Positive kernels for the spin-3/2 chain with Heisenberg couplings (3/4)^(r − 1) and short-range Heisenberg bonds

Each site n ∈ ℤ has a spin Sₙ of length 3/2 (ħ = 1), and

H = Σₙ Σᵣ J(r) Sₙ·Sₙ₊ᵣ + Σₙ [−0.25 Sₙ·Sₙ₊₁],

with J(r) = (3/4)^(r − 1) for every r ≥ 1. Bound the ground-state energy per site, e, with no cut-off on the range.

Bounds are rounded outwards (lower ones down, upper ones up), and each term of a lower bound, such as the self-energy, is rounded down. Gaps and percentages come from the printed numbers.

For a block of ℓ adjacent spins with total spin T, let Q(ℓ) = T² ≥ 0. Summed over positions, it holds each pair at distance r < ℓ with weight 2(ℓ − r), and each Sₙ² with weight ℓ. Since J = 1, 3/4, 9/16, 27/64, 81/256, 243/1024, … is convex, the numbers a(ℓ) = [J(ℓ − 1) − 2J(ℓ) + J(ℓ + 1)]/2 are positive: a(4) = 9/512, a(5) = 27/2048, a(6) = 81/8192, a(7) ≈ 0.00742, …. Per site, the sum of a(ℓ)Q(ℓ) over ℓ ≥ 4 is ½G(0) Sₙ² + Σᵣ G(r) Sₙ·Sₙ₊ᵣ, where G equals J for r ≥ 3 and continues inwards along a straight line, G(2) = 45/64, G(1) = 27/32 and G(0) = 63/64. G is called a positive kernel because this operator is nonnegative. Odd blocks have half-integer spin and Q ≥ 3/4, so it is even at least (3/4)[a(5) + a(7) + …] ≥ 0.0226.

Taking that operator out of H leaves J − G = 5/32 at r = 1 and 3/64 at r = 2, the short-range terms, and the self-energy −(63/128) Sₙ² = −945/512. Apart from that constant, this is the sum of the translates of

K = −(3/64) (S₁·S₂ + S₂·S₃) + (3/64) S₁·S₃,

and so at least K's lowest level per site. The sectors of K begin at −3/256 ≈ −0.012 for total spin ½ (2 multiplets), −45/256 ≈ −0.176 for 3/2 (4), −51/256 ≈ −0.19922 for 5/2 (3), −45/256 ≈ −0.176 for 7/2 (2) and −27/256 ≈ −0.105 for 9/2 (1). So e ≥ −0.1993 − 1.8458 + 0.0226 = −2.0225.

A matrix-product state of bond dimension 24, with blocks of over 49 spins bounded piecewise by Cauchy–Schwarz, gives e ≤ −1.628. It has ⟨Q(4)⟩ = 3.80, ⟨Q(5)⟩ = 4.66, ⟨Q(6)⟩ = 5.87, ⟨Q(7)⟩ = 5.41 and ⟨Q(12)⟩ = 4.95. Its Σ a(ℓ)[⟨Q(ℓ)⟩ − min Q(ℓ)] over 4 ≤ ℓ ≤ 49 is 0.316, which is 80% of the gap from −1.628 down to −2.0225.

Using only blocks with ℓ ≥ 6 gives G(0), …, G(4) ≈ 0.7119, 0.6328, 0.5537, 0.4746, 0.3955, so J − G ≈ 0.3672, 0.1963, 0.0879, 0.0264. Sharing each remaining term unevenly among its copies on five spins gives

K = 0.015 S₁·S₂ + 0.0436 S₂·S₃ + 0.0436 S₃·S₄ + 0.015 S₄·S₅ + 0.09 S₁·S₃ + 0.0163 S₂·S₄ + 0.09 S₃·S₅ + 0.04395 S₁·S₄ + 0.04395 S₂·S₅ + 0.0264 S₁·S₅.

The lowest sectors of K begin at −0.62134 for total spin ½, −0.594 for 3/2, −0.545 for 5/2 and −0.460 for 7/2. So e ≥ −0.6214 − 1.3349 (self-energy) + 0.0127 (odd blocks) − 0.0003 (rounding of the couplings) = −1.9439.

Below, couplings that fit in a cluster are bounded by minimizing over density matrices with equal left and right marginals. The longer ones are each set to their least value, −3.75 J(r), or absorbed in a kernel that equals J at those distances. It is the straight line, or an optimized one that may hold any squares of weighted sums of 25 adjacent spins and reweight the odd blocks. A gap is the distance to −1.628 as a fraction of |e| ≈ 1.628.

spins | ΣJ beyond the cluster | bond by bond | gap | straight line | gap | optimized | gap | its time
3 | 2.3 | −11.438 | 603% | −2.0224 | 24% | −1.802 | 11% | 0.09 s
4 | 1.7 | −9.291 | 471% | −1.999 | 23% | −1.801 | 11% | 0.1 s
5 | 1.3 | −7.398 | 354% | −1.941 | 19% | −1.747 | 7.3% | 0.5 s
6 | 0.95 | −5.855 | 260% | −1.826 | 12% | −1.691 | 3.9% | 8 s

Altogether −1.691 ≤ e ≤ −1.628. The lower bound comes from the table's optimized entry for six spins, by a separate certificate that is not printed. On six spins the optimized kernel leaves a gap of 0.063, 67 times smaller than the 4.227 from bounding far bonds one by one. The kernels there, and the uncertified means of Sₙ·Sₙ₊ᵣ, are:

r | J | straight-line G | optimized G | mean with the optimized G | in the trial state
0 | – | 0.59 | 0.53 | – | –
1 | 1.0 | 0.53 | 0.49 | 0.248 | −0.047
2 | 0.75 | 0.47 | 0.48 | −2.788 | −2.663
3 | 0.56 | 0.42 | 0.41 | −0.876 | −0.136
4 | 0.42 | 0.36 | 0.37 | 1.633 | 1.402
5 | 0.32 | 0.30 | 0.29 | 1.413 | 0.173